The 4fσ level of ON¹⁴⁺ at R = 2 bohr

An electron in ℝ³ has H = −½Δ − 8/r_A − 7/r_B in atomic units, with A and B fixed 2 apart. In ξ = (r_A+r_B)/2 and η = (r_B−r_A)/2, 4fσ has axial angular momentum m = 0, no node in ξ and 3 nodes in η. We enclose the 4fσ eigenvalue E.

Bounds are rounded outwards (lower ones down, upper ones up). Gaps and percentages come from the printed numbers, unless stated otherwise.

At R = 0 the level is the 4f state of charge 15, at −225/32. 1sσ, 2pσ, 3dσ and 4fσ never cross, so at large R they end at −32 (n = 1 on A), −49/2 (n = 1 on B), −8 (n = 2 on A) and −49/8 (n = 2 on B), 4fσ with parabolic numbers n₁ = 0, n₂ = 1. The multipole series −49/8 − 8/R − 24/(7R²) − 48/(49R³) estimates −11.10, without proof.

With E = −(1/2)p², 2r_Ar_B(H−E) splits into
X = −∂(ξ²−1)∂ + p²(ξ²−1) − 30ξ on ξ > 1 and Y = −∂(1−η²)∂ + p²(1−η²) − 2η on |η| < 1.
Let α be X's lowest eigenvalue, and β Y's fourth. Both grow with p, and they cancel at the p of 4fσ. So any p and λ with α ≥ λ ≥ −β prove E ≥ −(1/2)p², and the reverse inequalities prove the reverse.

For a lower bound take p = 4.63 and λ = −23.4, and put ν = 30/2p = 1500/463 and x = 9.26(ξ−1). Expand in Laguerre functions, f = e^(−x/2) Σ cₖLₖ(x). X is the diagonal 18.52(k+1/2) − ν(ν−1) − 30, plus D†D with D = x d/dx + x/2 − 1037/463. D†D is a sum of squares that link neighbouring k. Dropping the squares that reach k ≥ 2 can only lower X + 23.4. It leaves a diagonal tail ≥ 32.4 and this form, exact in the proof and rounded here:
−4.596c₀² + 13.92c₁² + (2.240c₀ + c₁)².
Gaussian elimination, here and below on the exact form, gives the pivots 0.420 (c₀), 2.99 (c₁). Each negative one counts an eigenvalue under λ, and with no negative pivot, α ≥ −23.4.

On series Σ (2l+1)uₗPₗ(η) of Legendre polynomials, Y − 23.4 has the form Σ [(2l+1)(l²+l−25.4)uₗ² + 2(l+1)(uₗ−uₗ₊₁)² + 21.4369(l+1)(l+2)(uₗ−uₗ₊₂)²/(2l+3)]. Dropping the squares that reach l ≥ 9 leaves a tail ≥ 64.6 and this symmetric 9×9 band matrix:
l | diagonal | to l+1 | to l+2 | pivot
0 | −9.109 | −2 | −14.29 | −9.11
1 | −38.48 | −4 | −25.72 | −38.0
2 | −35.96 | −6 | −36.75 | −13.5
3 | −6.438 | −8 | −47.64 | 13.1
4 | 64.61 | −10 | −58.46 | 161
5 | 189.5 | −12 | −69.26 | 15.4
6 | 380.3 | −14 | −80.03 | 356
7 | 558.3 | −16 | – | 241
8 | 888.2 | – | – | 867
With 3 negative pivots, β ≥ 23.4 and E ≥ −(1/2)(4.63)² ≥ −10.72.

For an upper bound keep every square, but set the coefficients with k ≥ 2 or l ≥ 9 to zero, which can only raise α and β. At p = 4.6, λ = −23.35 and ν = 75/23, X + 23.35 gives
−4.822c₀² + 13.58c₁² + (2.261c₀ + c₁)² + (1.261c₁)²,
which is about −0.52 at (c₀, c₁) = (6, −1), so α < −23.35. Y − 23.35 gives Σ [(2l+1)(l²+l−25.35)uₗ² + 2(l+1)(uₗ−uₗ₊₁)² + 21.16(l+1)(l+2)(uₗ−uₗ₊₂)²/(2l+3)]:
l | diagonal | to l+1 | to l+2 | pivot
0 | −9.243 | −2 | −14.11 | −9.24
1 | −38.66 | −4 | −25.39 | −38.2
2 | −36.37 | −6 | −36.27 | −14.8
3 | −7.036 | −8 | −47.02 | 11.8
4 | 63.83 | −10 | −57.71 | 150
5 | 188.5 | −12 | −68.36 | 0.0646
6 | 379.2 | −14 | −79.00 | −622
7 | 647.7 | −16 | – | 42578
8 | 1006 | – | – | 990
With 4 negative pivots, β < 23.35 and E < −10.58.

Keeping N Laguerre and L Legendre terms, and tuning p, gives these bounds on E. The spreads are the distances between the two bounds on α, and on β, at the true p.
N | L | α spread | β spread | lower | upper | gap/(−E) | time
0 | 0 | – | – | −53.4 | none | – | 6 ms
2 | 5 | 0.03 | 5 | −12.8 | −9.9 | 27% | 20 ms
2 | 7 | 0.03 | 0.6 | −10.99 | −10.59 | 3.8% | 10 ms
2 | 9 | 0.03 | 0.008 | −10.646 | −10.622 | 0.23% | 9 ms
3 | 11 | 6×10⁻⁶ | 4×10⁻⁵ | −10.624539 | −10.624515 | 0.00023% | 30 ms
4 | 13 | 8×10⁻⁹ | 7×10⁻⁸ | −10.624516338 | −10.624516293 | 4.2×10⁻⁷% | 9 ms
The first row, with no squares, solves 2p + 15/p − 225/p² = 20. With long cuts but one whole group of squares omitted, the bound is −43.2 without p²(1−η²) (307% too low), −12.8 without D†D (20% too low) and −12.0 without 2(1−η) (13% too low). The estimate −11.10 was 4.5% too low.

Uncertified, the eigenfunctions of X and Y for 4fσ have ⟨ξ⟩ = 1.143, ⟨ξ²⟩ = 1.326, ⟨η⟩ = −0.213 and ⟨η²⟩ = 0.450. So ⟨1/r_A⟩ = (1.143 − 0.213)/(1.326 − 0.450) = 1.06, ⟨1/r_B⟩ = (1.143 + 0.213)/(1.326 − 0.450) = 1.55. Their unrounded values give ⟨−½Δ⟩ = 8.69 and, by the virial theorem, dE/dR = 0.97.

Stretching ON¹⁴⁺ in 4fσ, cuts that reach a gap of 0.01% before rounding give:
R | p | N | L | E
1 | 2.1 | 4 | 8 | [−9.1119, −9.1117]
2 | 4.6 | 3 | 10 | [−10.625, −10.624]
3 | 6.5 | 3 | 11 | [−9.2694, −9.2687]
5 | 9.9 | 3 | 14 | [−7.8763, −7.8760]
8 | 15 | 3 | 17 | [−7.1816, −7.1811]
15 | 27 | 2 | 23 | [−6.6744, −6.6738]
At R = 2 the level is below both its limits, so neither −225/32 nor −49/8 bounds it from below.